Quenched free energy of a disordered helix–coil chain

In this Zimm–Bragg model each unit of an infinite polymer is coil or helix. A step adds a unit, with weight u if coil or v if helix, times x unless it is the first unit of a helix. Steps are independently of type A with (x, u) = (6, 4) or B with (x, u) = (2, 1), equally likely, and v = 2 throughout. Bound γ = lim ⟨ln Z⟩/N = −βf per step.

Bounds are rounded outwards (lower ones down, upper ones up), as are the least and greatest ratios below. Gaps come from the printed numbers.

The state is the last unit, coil or helix. From the old state (row) to the new (column), the transfer matrices are A = [24 2; 24 12] and B = [2 2; 2 4].

By Jensen, averaging Z itself bounds γ from above: (1/2)A + (1/2)B = [13 2; 13 8] has the characteristic polynomial λ² − 21λ + 78 and top eigenvalue (21 + √129)/2 ≈ 16.1789, so γ ≤ 2.7838. Multiplying each type's matrix by some c > 0 only adds ⟨ln c⟩ to γ, but can improve this annealed bound (Morita). Annealing shifts the types' frequencies to 0.839 and 0.161, and c = (1, 5) counters that. It gives [17 6; 17 16], with eigenvalue (33 + √409)/2 ≈ 26.6119, and subtracting (1/2) ln 5 leaves γ ≤ 2.4767. Such weights on runs of 2, 3 and 4 steps give 2.4764709, 2.4764708 and 2.4764708. From below, ln Z is convex in the entries' logarithms, so each entry may be replaced by its geometric mean: [6.9282 2; 6.9282 6.9282] has eigenvalue 10.6506, and γ ≥ 2.3656.

End the product of matrices with the column e = (2, 3), which doesn't change γ. A step M after the k steps W multiplies Z by a weighted mean of the ratios of WMe's components to We's, whatever came earlier. So the mean logarithms of the least and greatest ratio bound γ.
k = 0: Ae = (54, 84): 27 to 28; Be = (10, 16): 5 to 16/3. So (1/2) ln 27 + (1/2) ln 5 ≤ γ ≤ (1/2) ln 28 + (1/2) ln(16/3), or 2.452 ≤ γ ≤ 2.504.
k = 1: AAe = (1464, 2304): 244/9 to 192/7; ABe = (272, 432): 136/27 to 36/7; BAe = (276, 444): 138/5 to 111/4; BBe = (52, 84): 26/5 to 21/4. So (1/4) ln(244/9) + (1/4) ln(136/27) + (1/4) ln(138/5) + (1/4) ln(26/5) ≤ γ ≤ (1/4) ln(192/7) + (1/4) ln(36/7) + (1/4) ln(111/4) + (1/4) ln(21/4), or 2.470 ≤ γ ≤ 2.483.
k = 2: AAAe = (39744, 62784): 1656/61 to 109/4; AABe = (7392, 11712): 308/61 to 61/12; ABAe = (7512, 11952): 939/34 to 83/3; ABBe = (1416, 2256): 177/34 to 47/9; BAAe = (7536, 12144): 628/23 to 1012/37; BABe = (1408, 2272): 352/69 to 568/111; BBAe = (1440, 2328): 360/13 to 194/7; BBBe = (272, 440): 68/13 to 110/21. So 2.4751 ≤ γ ≤ 2.4780.
k = 3: AAAAe = (1079424, 1707264): 1874/69 to 27.193; AAABe = (200832, 317952): 5.053 to 552/109; AABAe = (204192, 323712): 2127/77 to 1686/61; AABBe = (38496, 61056): 401/77 to 318/61; ABAAe = (205152, 326592): 27.309 to 2268/83; ABABe = (38336, 61056): 5.103 to 424/83; ABBAe = (39216, 62496): 1634/59 to 1302/47; ABBBe = (7408, 11808): 926/177 to 246/47; BAAAe = (205056, 330624): 27.210 to 27.226; BAABe = (38208, 61632): 796/157 to 5.076; BABAe = (38928, 62832): 2433/88 to 27.655; BABBe = (7344, 11856): 459/88 to 741/142; BBAAe = (39360, 63648): 82/3 to 2652/97; BBABe = (7360, 11904): 46/9 to 496/97; BBBAe = (7536, 12192): 471/17 to 1524/55; BBBBe = (1424, 2304): 89/17 to 288/55. The unrounded ratios give 2.47615 ≤ γ ≤ 2.47682.

Gaps are relative to the plain annealed bound's excess over the last row's midpoint, 0.307.
k | sequences | γ ≥ | γ ≤ | gap | time
3 | 16 | 2.47615 | 2.47682 | 0.22% | <0.01 s
4 | 32 | 2.47639 | 2.47656 | 0.055% | <0.01 s
5 | 64 | 2.476452 | 2.476490 | 0.012% | <0.01 s
6 | 128 | 2.4764665 | 2.4764753 | 0.0029% | <0.01 s
7 | 256 | 2.4764697 | 2.4764718 | 0.00068% | <0.01 s
8 | 512 | 2.47647047 | 2.47647097 | 0.00016% | <0.01 s

The periodic chain AB = [52 56; 72 96] grows at 2.4751 per step, below γ. Long pure stretches, with eigenvalues 18 + 2√21 and 3 + √5, give 2.4788, above γ.